Quantum free energy of a quartic double well at T = 2

With ħ and Boltzmann's constant 1, H = p²/2 + V on the whole line, and V = x⁴ − x². Bound F = −T ln Z, where Z = tr e^(−H/T).

Bounds are rounded outwards (lower ones down, upper ones up), and the gaps between them come from the printed numbers, unless stated otherwise.

Take a Gaussian state centred at 0 with variances 1/2 in x and 2 in p. By Wick, ⟨x⁴⟩ = 3/4 and ⟨x²⟩ = 1/2, so ⟨H⟩ = 1 + 3/4 − 1/2 = 5/4. The variances' product is (n + ½)² = 1, and that Bose occupation n gives the entropy S = (n + 1)ln(n + 1) − n ln n ≈ 0.95477. Any state has ⟨H⟩ − TS ≥ F (Gibbs–Bogoliubov), so F ≤ −0.6595.

Oscillator states |n⟩ of frequency 2 have ⟨H⟩ = (3/8)n² + (7/8)n + 7/16, whose lowest values are 0.438, 1.688, 3.688, 6.438, 9.938. By Peierls's inequality their Boltzmann factors sum to at most Z, so all those with n ≤ 39 together give F ≤ −0.7288.

From below, V = x² − 1 + P with P = (x² − 1)² ≥ 0. Dropping P lowers every level, and leaves a harmonic well with floor −1 and ω² = 2. The floor plus T ln(2 sinh(ω/2T)), about −1.0000 − 0.6517, gives F ≥ −1.6517.

Golden–Thompson, tr e^(A+B) ≤ tr e^A e^B, puts F above its classical value: Z ≤ √(T/2π) ∫e^(−V/T). The first factor is 0.56419, and interval arithmetic puts the integral at most 2.84671, so F ≥ −0.9476. Keeping ω²x²/2 with the kinetic energy, for ω = 2, Mehler's kernel gives Z ≤ √(ω/(2π sinh(ω/T))) ∫exp((κx² − V)/T) with κ = ω²/2 − Tω tanh(ω/2T) ≈ 0.1515. The first factor is 0.52044, and with κ unrounded the integral is at most 2.993, so F ≥ −0.8864.

Jensen's inequality for paths about their centroid (Feynman–Hibbs) smears V with variance 1/(12T) = 1/24 into x⁴ − (3/4)x² − 7/192. The same formula then bounds Z from below, with an integral of at least 2.6826, so F ≤ −0.8288. Binding paths to their centroid with frequency ω = 2 (Feynman–Kleinert) cuts the variance to v = (T/ω²)(u coth u − 1) ≈ 0.0409884, where u = ω/2T, and adds T ln(sinh u/u) − ω²v/2 ≈ 0.000673. The potential is then about x⁴ − 0.7541x² − 0.03528. Unrounded, it gives an integral of at least 2.6843, so F ≤ −0.8301.

Another split, picked for its gap in a larger basis, is V = 7x² − 16 + P with P = (x² − 4)². Now keep P, and let Π project on the harmonic well's lowest states. The levels of ΠHΠ bound F from above. Replacing P by the smaller PΠ(ΠPΠ)⁻¹ΠP (Bazley–Fox) bounds it from below, and changes only finitely many harmonic levels, so the rest sum exactly. Gaps are relative to the estimated mean energy above V's minimum, Δ ≈ 1.60.
states | F ≥ | F ≤ | gap/Δ | time
2 | −7.183 | 0.179 | 460% | <0.01 s
4 | −1.918 | −0.556 | 85% | <0.01 s
6 | −0.882 | −0.789 | 5.8% | <0.01 s
8 | −0.8337 | −0.8296 | 0.26% | <0.01 s
12 | −0.832397 | −0.832335 | 0.0039% | <0.01 s
16 | −0.8323870 | −0.8323860 | 6.3×10⁻⁵% | <0.01 s
With 8 states the first levels lie in [0.3379, 0.3380], [1.6127, 1.6130], [3.660, 3.665], [6.050, 6.053], [8.66, 8.91]. With the first split, 12 states would leave an unrounded gap of 0.38% of Δ. That split's harmonic bound beats the first row's lower bound.

These are the bounds on F over a range of temperatures, with each simple method's parameters chosen anew.
T | harmonic: F ≥ | classical: F ≥ | Mehler: F ≥ | 16 states | Gaussian: F ≤ | Peierls: F ≤ | Hibbs: F ≤ | Kleinert: F ≤
8 | −13.228 | −10.913 | −10.878 | [−10.862, −10.843] | −10.300 | −10.549 | −10.854 | −10.854
4 | −4.881 | −3.614 | −3.565 | [−3.532, −3.530] | −3.230 | −3.353 | −3.530 | −3.530
2 | −1.652 | −0.948 | −0.887 | [−0.833, −0.832] | −0.659 | −0.728 | −0.828 | −0.830
1 | −0.500 | −0.097 | −0.016 | [0.061, 0.062] | 0.152 | 0.129 | 0.074 | 0.069
1/2 | −0.136 | 0.092 | 0.191 | [0.299, 0.300] | 0.350 | 0.347 | 0.339 | 0.320